Choosing moments to bound the energy of [24]annulene in the Hubbard model

The molecule is C₂₄H₂₄, with the SMILES C1=CC=CC=CC=CC=CC=CC=CC=CC=CC=CC=CC=C1. Its 24 carbons, numbered in that order, have one π orbital each, and the 24 bonds are 1–2–…–24 and 1–24. The Hamiltonian is H = −t Σ hᵢⱼ + U Σ nᵢ↑nᵢ↓, where hᵢⱼ = Σσ (c†ᵢσ cⱼσ + h.c.) hops along a bond. Here t = 1 and U = 3, so energies are in units of t.

E₀ is the lowest energy of this finite lattice model with 24 π electrons. Which of eight families of constraints raise a lower bound on it most cheaply?

Bounds are rounded outwards (lower ones down, upper ones up), and in the table of candidates, shares between 1.5% and 2% are rounded down. Unless stated otherwise, gaps and percentages come from the printed numbers.

The Hückel levels are ±2, ±1.932 (twice), ±1.732 (twice), ±1.414 (twice), ±1 (twice), ±0.518 (twice) and 0 (twice), so 24 free electrons leave an open shell, with two in the two orbitals at 0, at a total of −30.38. With the interaction, the best determinant found, which breaks spin symmetry with |n↑ − n↓| up to 0.62, gives E₀ ≤ −14.28232, and a matrix-product state of bond dimension 200 gives E₀ ≤ −16.57043. Their difference, 2.28811, serves as the correlation energy.

A ground state makes the matrix ⟨A†B⟩ positive semidefinite for A, B in any list of operators, and has ⟨A†(Σnᵢ − 24)⟩ = 0, so the least ⟨H⟩ under these conditions is a lower bound. The first list has 1, cᵢσ, nᵢ, nᵢ↑nᵢ↓, cᵢ↑cᵢ↓, the spins Sᵢ and their adjoints. Averaging over spin rotations, particle–hole conjugation and the 48 permutations of the atoms that preserve H leaves 55 unknown moments, and the bound is −30.38303, which up to rounding is no better than dropping the interaction. No state has the optimal moments found. They make atom 1 empty, single and double with probabilities p₀ = 0.000, p₁ = 1.000 and p₂ = 0.000, for which Cauchy–Schwarz limits √(⟨h₁₂⟩² + ⟨h₁,₂₄⟩²) to √(8p₁)(√p₀ + √p₂) = 0.00, yet they have √(1.266² + 1.266²) = 1.79.

At atom 1 the equations of motion are
  [c₁↑, H] = −c₂↑ − c₂₄↑ + 3n₁↓c₁↑,
  [n₁↓c₁↑, H] = 3n₁↓c₁↑ − (n₁↓c₂↑ − S⁻₁c₂↓ + c†₂↓c₁↑c₁↓) − (n₁↓c₂₄↑ − S⁻₁c₂₄↓ + c†₂₄↓c₁↑c₁↓).
They suggest some of these eight candidates, each taken together with adjoints, spin-rotated images and i ↔ j:
- Hubbard operators: nᵢ↓cᵢ↑ on the 24 atoms
- bond hops: c†ᵢσ cⱼσ′ on the 24 bonds
- spin-dressed electrons: Sᶻᵢcⱼ↑ + S⁻ᵢcⱼ↓ on the 24 bonds
- charge-dressed electrons: nᵢcⱼ↑ on the 24 bonds
- spin twists: Sᵢ×Sⱼ on the 24 bonds
- assisted hops: Σσ (nᵢ,−σ − ½)c†ᵢσ cⱼσ on the 24 bonds
- distant spin dressings: Sᶻᵢcₖ↑ + S⁻ᵢcₖ↓ on the 24 pairs i, k two bonds apart
- four-site density matrices: ρ ⪰ 0 on the 24 connected sets of four

Each round tries every candidate left. The table gives the share of the remaining gap that it closes, and in brackets the moments that it adds. Of those that close at least 2% and a third of the round's largest share, the best per added moment is kept. A row ends when its family is kept. We stop after six rounds. Figures for sets whose bounds aren't printed use unrounded values.

candidate | round 1 | round 2 | round 3 | round 4 | round 5 | round 6
Hubbard operators | 85% (12)
bond hops | 84% (58) | 0% (58) | 8% (57) | 3% (68) | 3% (67) | 9% (59)
spin-dressed electrons | 0% (29) | 48% (39)
charge-dressed electrons | 53% (29) | 14% (39) | 1.8% (60) | 1% (60) | 3% (80) | 9% (71)
spin twists | 0% (12) | 0% (12) | 8% (12)
assisted hops | 41% (92) | 0% (91) | 0% (91) | 1% (91) | 1% (91) | 0.1% (76)
distant spin dressings | 0% (29) | 27% (40) | 22% (62) | 18% (62)
four-site density matrices | 90% (247) | 50% (244) | 24% (237) | 18% (235) | 14% (227)

round | added | moments | largest block | seconds for the kept set | E₀ ≥ | gap/correlation energy
1 | Hubbard operators | 67 | 12 | 0.1 | −18.65945 | 91%
2 | spin-dressed electrons | 106 | 24 | 0.2 | −17.66711 | 48%
3 | spin twists | 118 | 24 | 0.2 | −17.57503 | 44%
4 | distant spin dressings | 180 | 36 | 0.5 | −17.39245 | 36%
5 | four-site density matrices | 407 | 36 | 1.8 | −17.28088 | 31%
6 | bond hops | 466 | 36 | 2.3 | −17.21611 | 28%

The spin-dressed electrons work together with the Hubbard operators: they raise the bound by under 0.001 in round 1, but by 0.99234 in round 2. Once the Hubbard operators are in, the gain from four-site density matrices falls from 12.380 to 1.035. Leaving one family out of the final set multiplies its gap by 1.24 (Hubbard operators), 1.20 (spin-dressed electrons), 1.10 (spin twists), 1.18 (distant spin dressings), 1.23 (four-site density matrices) and 1.10 (bond hops).

Here are some uncertified moments of the optima found, beside the symmetry-averaged trial state's. Spin correlations are left out where the energy needn't fix them yet.

moment | round 1 | round 2 | round 6 | trial state
⟨n₁↑n₁↓⟩ | 0.111 | 0.122 | 0.131 | 0.133
⟨h₁₂⟩ | 1.112 | 1.101 | 1.111 | 1.089
⟨S₁·S₂⟩ | – | −0.346 | −0.286 | −0.281

With the multipliers checked in interval arithmetic, the families kept give −17.21611 ≤ E₀ ≤ −16.57043. For other values of U, here is the bracket with the first list and Hubbard operators, and the share of it that one more family closes.

U | 1 | 2 | 4 | 8 | 16
E₀ ≤ | −24.792 | −20.179 | −13.771 | −7.872 | −4.104
E₀ ≥ | −25.491 | −21.668 | −16.263 | −10.369 | −5.745
bond hops | 0% | 0% | 0% | 0% | 0%
spin-dressed electrons | 38% | 46% | 47% | 50% | 53%
charge-dressed electrons | 7% | 11% | 15% | 18% | 15%
spin twists | 0% | 0% | 0% | 0% | 0%
assisted hops | 0% | 0% | 0% | 0% | 0%
distant spin dressings | 31% | 29% | 26% | 19% | 10%
four-site density matrices | 22% | 39% | 55% | 70% | 78%